Two strictly correlated electrons in a dome-shaped dot with a power-law core

In the continuous plane, two electrons have a density ρ that is the sum of a part ∝ (1 + r²/4)⁻⁴, holding 1, and a part ∝ (1 − r²/100) for r < 10, holding 1. Pairs at distance d repel with w = 1/d − 1/√(d² + 16). V is the least mean repulsion of any plan, a joint distribution of the two positions with density ρ.

Bounds on the repulsion are rounded outwards (lower ones down, upper ones up). Gaps come from the printed numbers.

The distance is at most r₁ + r₂, with equality on opposite sides of the centre. Its mean is therefore at most ∫rρ ≈ 1·1.178 + 1·(16/3) ≈ 6.511, and as w is falling and convex, V ≥ w(∫rρ) ≥ 0.0227. Convexity also makes it best to match small radii with large ones, since swapping partners brings two distances closer together whenever one pair has both larger radii. With N(r) the mean number within r, the optimal plan has N(r₁) = t and N(r₂) = 2 − t, for t uniform in (0, 1). The two radii meet at r = 2.19.

To bound its energy, cut t into K equal slices. Since w is convex, a pair's mean repulsion in a slice is at least w at its mean distance (Jensen), and at most the chord of w there, drawn across all distances that the positions' ranges allow (w at the least, if they are unbounded). For K = 5, with the chords from unrounded radii:
t | inner radius | outer radius | mean distance | repulsion ≥ | ≤
0 to 0.2 | 0 to 0.546 | 7.44 to ∞ | 0.354 + 8.36 | 0.0104 | 0.0161
0.2 to 0.4 | 0.546 to 0.840 | 6.07 to 7.44 | 0.695 + 6.74 | 0.0160 | 0.0171
0.4 to 0.6 | 0.840 to 1.15 | 4.77 to 6.07 | 0.990 + 5.42 | 0.0236 | 0.0253
0.6 to 0.8 | 1.15 to 1.54 | 3.39 to 4.77 | 1.33 + 4.09 | 0.0360 | 0.0399
0.8 to 1 | 1.54 to 2.19 | 2.19 to 3.39 | 1.83 + 2.75 | 0.0538 | 0.0615

Averaging over the slices, with the last upper bound standing for V in gap/V:
K | V ≥ | V ≤ | gap/V | time
1 | 0.0227 | 0.2370 | 759% | <0.01 s
2 | 0.0267 | 0.0534 | 95% | <0.01 s
5 | 0.02796 | 0.03198 | 14% | 0.01 s
20 | 0.028224 | 0.028491 | 0.95% | 0.03 s
100 | 0.0282385 | 0.0282523 | 0.049% | 0.2 s
500 | 0.02823917 | 0.02824024 | 0.0038% | 0.8 s

The dual certificate is the Kantorovich potential u, with u′(r) = w′(r + f), where f is the partner's radius, and u(∞) = 0. Then u(r₁) + u(r₂) − w(d) is greatest on the plan, where it equals 0.1219, so V = ∫ρu − 0.1219. Uncertified values:
r | N(r) | f | w(r + f) | u(r) | u(f)
0.11 | 0.009 | 9.51 | 0.0080 | 0.1217 | 0.0082
0.26 | 0.050 | 8.81 | 0.0094 | 0.1213 | 0.0100
0.46 | 0.148 | 7.85 | 0.0119 | 0.1207 | 0.0132
0.7 | 0.303 | 6.71 | 0.0162 | 0.1195 | 0.0186
0.91 | 0.448 | 5.7596 | 0.0214 | 0.1180 | 0.0252
1.1 | 0.572 | 4.96 | 0.0273 | 0.1162 | 0.0331
1.4 | 0.737 | 3.84 | 0.0391 | 0.1118 | 0.0493
1.8 | 0.895 | 2.755 | 0.0546 | 0.1025 | 0.0740
2.4 | 1.043 | 2.014 | 0.0587 | 0.0843 | 0.0963
4.1 | 1.301 | 1.325 | 0.0360 | 0.0448 | 0.1131
6.1 | 1.605 | 0.833 | 0.0193 | 0.0226 | 0.1186
7.8 | 1.846 | 0.470 | 0.0121 | 0.0134 | 0.1206